Eight impenetrable particles of unequal masses

Point particles of masses 3, 3, 2, 3, 3, 6, 6 and 6 keep that order in a hard box of length 1. H = −Σ(1/mᵢ)∂ᵢ², and ψ vanishes at every contact, so this is a billiard in an 8-simplex. Bound its ground energy E, in units of π².

Bounds are rounded outwards (lower ones down, upper ones up). Percentages come from the printed bounds.

Equal masses m are free fermions with E = 204/m, and adding mass lowers E, so 34 ≤ E ≤ 102.

Let s₀, …, s₈ be the gaps. Their product φ is positive, and its local energy Hφ/φ, whose minimum is a lower bound (Barta), is 2/(3s₀s₁) + 2/(3s₁s₂) + 1/(s₂s₃) + 2/(3s₃s₄) + 2/(3s₄s₅) + 1/(3s₅s₆) + 1/(3s₆s₇) + 1/(3s₇s₈). Apply AM–GM with the weights (8, 5, 8, 5, 6, 4, 4, 6)/46. The resulting monomial is least at s = (8, 13, 13, 13, 11, 10, 8, 10, 6)/92, so π²E ≥ 8×46³/(6⁶·8¹⁶·10²⁰·11¹¹·13³⁹·15¹⁰·16⁸·18⁶·24¹⁶·36⁶)^(1/46), or E ≥ 34.77.

Dropping the kinetic energy of every (k + 1)-th particle turns it into a wall that may stand anywhere. A block between walls costs e/length², and by Hölder the blocks together cost at least (Σ∛e)³. Unequal blocks are triangles and tetrahedra, certified by finite elements. Their e and all cube roots are rounded down.

k | frozen particles | blocks' masses and e | cost
1 | 1, 3, 5, 7 | (3) 1/3; (3) 1/3; (6) 1/6; (6) 1/6 | (0.693 + 0.693 + 0.550 + 0.550)³ ≥ 15.36
1 | 2, 4, 6, 8 | (3) 1/3; (2) 1/2; (3) 1/3; (6) 1/6 | (0.693 + 0.793 + 0.693 + 0.550)³ ≥ 20.32
2 | 1, 4, 7 | (3, 2) 2.062; (3, 6) 1.214; (6) 1/6 | (1.272 + 1.066 + 0.550)³ ≥ 24.08
2 | 2, 5, 8 | (3) 1/3; (2, 3) 2.062; (6, 6) 5/6 | (0.693 + 1.272 + 0.941)³ ≥ 24.54
2 | 3, 6 | (3, 3) 5/3; (3, 3) 5/3; (6, 6) 5/6 | (1.185 + 1.185 + 0.941)³ ≥ 36.29
3 | 1, 5 | (3, 2, 3) 5.325; (6, 6, 6) 7/3 | (1.746 + 1.326)³ ≥ 28.99
3 | 2, 6 | (3) 1/3; (2, 3, 3) 5.427; (6, 6) 5/6 | (0.693 + 1.757 + 0.941)³ ≥ 38.99
3 | 3, 7 | (3, 3) 5/3; (3, 3, 6) 3.752; (6) 1/6 | (1.185 + 1.553 + 0.550)³ ≥ 35.54
3 | 4, 8 | (3, 3, 2) 5.427; (3, 6, 6) 3.054 | (1.757 + 1.450)³ ≥ 32.98

Each particle moves in k of its k + 1 rows, so E ≥ 15.36 + 20.32 ≥ 35.68, E ≥ (24.08 + 24.54 + 36.29)/2 ≥ 42.45 and E ≥ (28.99 + 38.99 + 35.54 + 32.98)/3 ≥ 45.50. From above, try Πsᵃ, with a power a for each gap.

gap | adjacent Σ1/m | a | Σ(1/m)/(2a − 1) | mean s
s₀ | 1/3 | 5/4 | 2/9 | 3.5/34.5 = 0.101
s₁ | 1/3 + 1/3 = 2/3 | 3/2 | 1/3 | 4/34.5 = 0.116
s₂ | 1/3 + 1/2 = 5/6 | 7/4 | 1/3 | 4.5/34.5 = 0.130
s₃ | 1/2 + 1/3 = 5/6 | 7/4 | 1/3 | 4.5/34.5 = 0.130
s₄ | 1/3 + 1/3 = 2/3 | 3/2 | 1/3 | 4/34.5 = 0.116
s₅ | 1/3 + 1/6 = 1/2 | 3/2 | 1/4 | 4/34.5 = 0.116
s₆ | 1/6 + 1/6 = 1/3 | 5/4 | 2/9 | 3.5/34.5 = 0.101
s₇ | 1/6 + 1/6 = 1/3 | 5/4 | 2/9 | 3.5/34.5 = 0.101
s₈ | 1/6 | 1 | 1/6 | 3/34.5 = 0.087

With Σ(2a + 1) = 34.5 and the fourth column's sum, Dirichlet's integral gives π²E ≤ 33.5×32.5×(29/12)/4. A polynomial factor improves on it:

degree | terms | E ≤ | excess over 45.50 | time
0 | 1 | 66.65 | 46% | 7 ms
1 | 9 | 66.10 | 45% | 7 ms
2 | 45 | 61.31 | 35% | 10 ms
3 | 165 | 59.89 | 32% | 60 ms

So 45.50 ≤ E ≤ 59.89, where the lower bound is that of k = 3. The last trial state has the mean gaps (0.098, 0.123, 0.135, 0.135, 0.124, 0.113, 0.097, 0.097, 0.078).